Ground state of 6 logarithmic charges on the interval (−1, 3) beside 3 fixed charges

6 classical unit charges move on the interval (−1, 3), with the pair energy −ln|x − x′|. Each also has the energy U(x) = −5 ln|x + 1| − ln|x| − ln|x − 3|, from a charge 5 fixed at −1, a charge 1 fixed at 0 and a charge 1 fixed at 3. Find the lowest energy E₀, and how many charges lie on each side of 0.

Bounds, including the cost of any other n, are rounded outwards (lower ones down, upper ones up). Gaps come from the printed bounds.

With the order fixed, and the number n of charges left of 0, every term is convex, so the energy lies above its tangent plane and a stationary point is that sector's minimum. Following Stieltjes, let y = Π(x − x_i). The force on x_i from the other mobile charges is y″/(2y′), and must equal U′ = −5/(x + 1) − 1/x − 1/(x − 3). So (x³ − 2x² − 3x)y″ + (14x² − 32x − 6)y′ vanishes at all 6 zeros of y, and is a multiple of y. The leading power fixes the factor as 114x + λ, with λ still free.

Moving 114xy to the left leaves a tridiagonal eigenvalue problem for λ:
1 ↦ −114x
x ↦ −100x² − 32x − 6
x² ↦ −84x³ − 68x² − 18x
x³ ↦ −66x⁴ − 108x³ − 36x²
x⁴ ↦ −46x⁵ − 152x⁴ − 60x³
x⁵ ↦ −24x⁶ − 200x⁵ − 90x⁴
x⁶ ↦ −252x⁶ − 126x⁵
The leading minors of λ minus this matrix, by the three-term recursion, are
λ
λ² + 32λ − 684
λ³ + 100λ² − 308λ − 46512
λ⁴ + 208λ³ + 7468λ² − 176544λ − 2954880
λ⁵ + 360λ⁴ + 35124λ³ + 562592λ² − 28569888λ − 264954240
λ⁶ + 560λ⁵ + 102984λ⁴ + 6726272λ³ + 53030992λ² − 5248039680λ − 40757644800
λ⁷ + 812λ⁶ + 241080λ⁵ + 31589600λ⁴ + 1641836560λ³ + 6414492096λ² − 1276868302848λ − 9469704867840

The last has 7 real roots. Each gives a y with a different n, as isolating its zeros in interval arithmetic shows, so every sector is covered. Σx and E use the unrounded zeros.
λ | Σx | zeros | n | E, at least
−298.458 | −1.936 | −0.689, −0.52, −0.362, −0.222, −0.109, −0.033 | 6 | 35.9051
−224.337 | 1.153 | −0.64, −0.45, −0.28, −0.14, −0.043, 2.705 | 5 | 14.0120
−157.819 | 3.924 | −0.577, −0.365, −0.186, −0.058, 2.31, 2.8 | 4 | −2.8410
−99.182 | 6.367 | −0.498, −0.26, −0.084, 1.889, 2.477, 2.843 | 3 | −15.2361
−48.872 | 8.464 | −0.394, −0.133, 1.467, 2.095, 2.562, 2.868 | 2 | −23.6477
−7.614 | 10.183 | −0.25, 1.052, 1.681, 2.206, 2.613, 2.883 | 1 | −28.5236
24.281 | 11.512 | 0.655, 1.25, 1.799, 2.272, 2.644, 2.892 | 0 | −30.317811
Each sector attains its E, so −30.317811 ≤ E₀ ≤ −30.317810, with n = 0. Any other n costs at least 1.7 more. For n = 0, y ≈ x⁶ − 11.51x⁵ + 53.39x⁴ − 126.9x³ + 161.7x² − 103.5x + 25.58.

Cluster bounds, for comparison. Averaging over all subsets of m charges, E is 30/(m(m − 1)) times the mean energy of a subset in the weaker field tU, with t = (m − 1)/5. The same equation gives a subset's minimum. The last column is the gap per pair, relative to the unit coupling.
m | t | best positions | minimum | factor | lower bound | gap
2 | 1/5 | 1.048, 2.781 | −2.64068 | 15 | −39.611 | 62%
3 | 2/5 | 0.863, 2.05, 2.836 | −6.97895 | 5 | −34.895 | 31%
4 | 3/5 | 0.764, 1.651, 2.391, 2.864 | −13.05963 | 5/2 | −32.650 | 16%
5 | 4/5 | 0.7, 1.411, 2.047, 2.552, 2.881 | −20.84701 | 3/2 | −31.271 | 6.4%